³⁴S in Elliott's model with Majorana exchange, spin–orbit coupling and pairing: Casimir bounds

³⁴S is modelled as eight protons and ten neutrons in the sd shell, a finite basis of six oscillator orbitals, outside ¹⁶O. In MeV,
H = −0.05 Q·Q − 0.5 M − 2 Σl·s − 0.2 P,
where Q = Σ √(16π/5) r²Y₂ is Elliott's quadrupole operator within the shell (oscillator length 1), M sums the exchange of positions over all pairs, Σl·s is the spin–orbit coupling, and P is isovector pairing, which has the eigenvalue 6 on one fully coherent L = S = 0 pair. Bound the ground-state energy E.

Bounds are rounded outwards (lower ones down, upper ones up). Gaps come from the printed numbers.

E is at least the sum of the terms' separate minima, which group theory bounds. Q·Q = 4C − 3L(L + 1) ≤ 4C, with the SU(3) Casimir C = λ² + μ² + λμ + 3λ + 3μ. The orbital symmetry is a Young diagram of 18 boxes, with at most four columns (for the four spin–isospin states), the first two holding at least 10. Its greatest C comes from giving its rows to orbitals (n_z, n_x, n_y) in an extreme order, with λ = Σ(n_z − n_x) and μ = Σ(n_x − n_y). For [4 4 4 4 2],
4·(2,0,0) + 4·(1,1,0) + 4·(1,0,1) + 4·(0,2,0) + 2·(0,1,1) = (16, 14, 6), so (λ, μ) = (2, 8) and C = 114.
M is fixed by the diagram, as pairs in a row minus pairs in a column: 25 − 32 = −7.
The best eight of the nine diagrams are:
diagram | quanta | (λ, μ) | C | M | −0.2 C − 0.5 M
[4 4 4 4 2] | (16, 14, 6) | (2, 8) | 114 | −7 | −19.3
[4 4 4 3 3] | 4·(2,0,0) + 4·(1,1,0) + 4·(0,2,0) + 3·(1,0,1) + 3·(0,1,1) = (15, 15, 6) | (0, 9) | 108 | −9 | −17.1
[4 4 4 4 1 1] | 4·(2,0,0) + 4·(1,1,0) + 4·(1,0,1) + 4·(0,2,0) + (0,1,1) + (0,0,2) = (16, 13, 7) | (3, 6) | 90 | −9 | −13.5
[4 4 4 3 2 1] | 4·(2,0,0) + 4·(1,1,0) + 4·(0,2,0) + 3·(1,0,1) + 2·(0,1,1) + (0,0,2) = (15, 14, 7) | (1, 7) | 81 | −12 | −10.2
[4 4 3 3 3 1] | 4·(2,0,0) + 4·(1,1,0) + 3·(1,0,1) + 3·(0,2,0) + 3·(0,1,1) + (0,0,2) = (15, 13, 8) | (2, 5) | 60 | −15 | −4.5
[4 4 4 2 2 2] | 4·(2,0,0) + 4·(1,1,0) + 4·(1,0,1) + 2·(0,2,0) + 2·(0,1,1) + 2·(0,0,2) = (16, 10, 10) | (6, 0) | 54 | −15 | −3.3
[4 4 3 3 2 2] | 4·(2,0,0) + 4·(1,1,0) + 3·(1,0,1) + 3·(0,2,0) + 2·(0,1,1) + 2·(0,0,2) = (15, 12, 9) | (3, 3) | 45 | −17 | −0.5
[4 3 3 3 3 2] | 4·(2,0,0) + 3·(1,1,0) + 3·(1,0,1) + 3·(0,2,0) + 3·(0,1,1) + 2·(0,0,2) = (14, 12, 10) | (2, 2) | 24 | −21 | 5.7

Next, l·s is 1 in d5/2, 0 in s1/2 and −3/2 in d3/2. Filling in that order with protons and with neutrons, Σl·s ≤ [6·1 + 2·0] + [6·1 + 2·0 + 2·(−3/2)] = 9. The SO(5) quasi-spin Casimir gives P = (18 − v)(12 − v)/8 + [t(t + 1) − T(T + 1)]/2, when v nucleons of isospin t are unpaired. For T ≥ 1, its greatest values are 26 at (v, t, T) = (0, 0, 1), 21 at (0, 0, 3), 20 at (2, 1, 1), 18 at (2, 1, 2) and 17 at (2, 0, 2). Together, E ≥ −19.3 − 2·9 − 0.2·26 = −42.5 MeV.

The density-matrix conditions DQG (⟨O†O⟩ ≥ 0 for O quadratic in the nucleon operators) and T1, T2 (⟨O†O + OO†⟩ ≥ 0 for cubic O), averaged over isospin with ⟨T²⟩ ≥ 2, treat the terms together. The caps Q·Q ≤ 456, M ≤ −7, Σl·s ≤ 9 and P ≤ 26 can be added to them. Gaps to the best upper bound are shares of the quadrupole energy's cap, 22.8 MeV, and the relaxations' means are uncertified.
method | bound | gap | ⟨Q·Q⟩ | ⟨M⟩ | ⟨Σl·s⟩ | ⟨P⟩ | time
separate minima | ≥ −42.50 | 70% | – | – | – | – | –
DQG | ≥ −30.87 | 19% | 468.11 | −6.69 | 3.03 | 23.75 | 70 ms
DQG, caps | ≥ −30.83 | 19% | 456.00 | −7.00 | 3.40 | 23.60 | 70 ms
DQG, T1, T2 | ≥ −28.35 | 7.8% | 412.22 | −7.53 | 3.86 | 18.95 | 0.7 s
DQG, T1, T2, caps | ≥ −28.35 | 7.8% | 412.22 | −7.53 | 3.86 | 18.95 | 0.8 s
Hartree–Fock | ≤ −22.59 | – | 342.94 | −8.60 | 3.58 | 13.00 | 0.1 s
diagonalization | ≤ −26.58 | – | 385.04 | −8.40 | 3.95 | 18.20 | 0.9 s

The DQG optimum exceeds Q·Q's cap by 12.11 and M's cap by 0.31. Adding one cap alone raises its bound to −30.84 for Q·Q and −30.83 for M, and the others change nothing to these digits. With T1 and T2, the caps add nothing to these digits. In the best trial state, the terms fall short of their caps by 0.05·(456 − 385.04) ≈ 3.55 MeV (Q·Q), 0.5·(−7 − (−8.40)) ≈ 0.70 MeV (M), 2·(9 − 3.95) ≈ 10.10 MeV (Σl·s) and 0.2·(26 − 18.20) ≈ 1.56 MeV (P). In all, −28.35 ≤ E ≤ −26.58 MeV, with the lower bound from the row for DQG, T1 and T2, whose own certificate isn't printed. Since no other term can pass its cap, the ground state has ⟨Q·Q⟩ ≥ (26.58 − 0.5·(−7) − 2·9 − 0.2·26)/0.05 ≥ 137.